Delsarte–Yudin bounds for 31 axes on ℝP⁵ with the soft-core repulsion 1/(1 + (r/0.8)⁶)

N = 31 undirected axes in ℝ⁶ act as classical particles. Two at an angle θ have the distance r = sin θ. The energy E sums 1/(1 + (r/0.8)⁶) over all 465 pairs, and E₀ is its minimum. Particles may coincide.

Bounds are rounded outwards (lower ones down, upper ones up). Gaps and the slack on the trial come from the printed bounds.

Write 1/(1 + (r/0.8)⁶) as f(t), with t = cos²θ. The zonal polynomials of ℝP⁵ are P₁ = (6t − 1)/5, P₂ = (80t² − 48t + 3)/35, P₃ = (112t³ − 120t² + 30t − 1)/21, P₄ = (2304t⁴ − 3584t³ + 1680t² − 240t + 5)/165, P₅ = (5632t⁵ − 11520t⁴ + 8064t³ − 2240t² + 210t − 3)/143, … By the addition theorem, each structure factor S_k = 1 + (2/31) Σ_pairs P_k(t) is a sum of squares. For h = Σ c_k P_k,
E = 480.5 c₀ − 15.5 h(1) + Σ_pairs (f − h) + 15.5 Σ_(k≥1) c_k S_k,
so E₀ ≥ 480.5 c₀ − 15.5 h(1) if h ≤ f and c₁, c₂, … ≥ 0. Numerically f = 0.340 + 0.787 P₁ + 0.192 P₂ − 0.280 P₃ − 0.135 P₄ + 0.0565 P₅ + 0.0525 P₆ + … The negative P₃ term rules out h = f.

Linear programs find h, and interval arithmetic proves h ≤ f. The dual optimum (uncertified) gives a particle w partners at each contact point t, and its first negative S_k shows the least degree worth trying next.
degree | t (w) with w ≥ 0.01 | f(t) | lower bound | next S_k ≤ −0.002 (k ≤ 14) | seconds
1 | 0.139 (30) | 0.291 | 135.34 | S₂ = −0.82 | 0.04
2 | 0.125 (29.5), 1 (0.48) | 0.281, 1 | 136.08 | – | 0.06

The best of 300 descents puts the particles on 22 sites, to within r = 0.02: 9 sites holding 2 and 13 sites holding 1. Between sites t runs from 8×10⁻⁶ to 0.274. Its S_k start 0.021, 0.29, 2.9, 0.82, 1.8, 1.7. Its verified energy gives 136.08 ≤ E₀ ≤ 137.24. Random positions average 158.01, so the correlation energy (the amount that the upper bound saves) is 20.77. Relative to the correlation energy, the gap is 9.1% at degree 1 and 5.6% at 2.

A short certificate is exactly
h = 0.3154 + 0.62 P₁ + 0.064 P₂,
with h ≤ f proved on 10 subintervals. It has h(1) = 0.9994 against f(1) = 1, so E₀ ≥ 136.05. Its slack on the trial is 1.19. From unrounded values, the S_k supply 42.2% of that, including S₁ (17.5%) and S₂ (24.7%). The table shares out the rest, assigning the trial's pairs to the nearest local minimum of f − h.
t | P₁, P₂ | f | h | pairs | share of slack
0.125 | −0.05, −0.05 | 0.2813 | 0.2812 | 456 | 57.3%
1 | 1, 1 | 1.0000 | 0.9994 | 9 | 0.5%

The same h gives E₀ ≥ 0.1577N² − 0.4997N for every N.
N | lower | trial's sites × occupancy | upper
29 | 118.13 | 7×2 + 15×1 | 119.25
30 | 126.93 | 8×2 + 14×1 | 128.11
31 | 136.05 | 9×2 + 13×1 | 137.24
32 | 145.49 | 10×2 + 12×1 | 146.66
33 | 155.24 | 11×2 + 11×1 | 156.37

Must particles come close? If all pairs have r ≥ r₀, h ≤ f is only needed there, and degree 14 gives E ≥ 136.39 for r₀ = 0.2, E ≥ 136.83 for r₀ = 0.3 and E ≥ 137.55 for r₀ = 0.4. The last exceeds the upper bound, so every ground state has a pair with r < 0.4.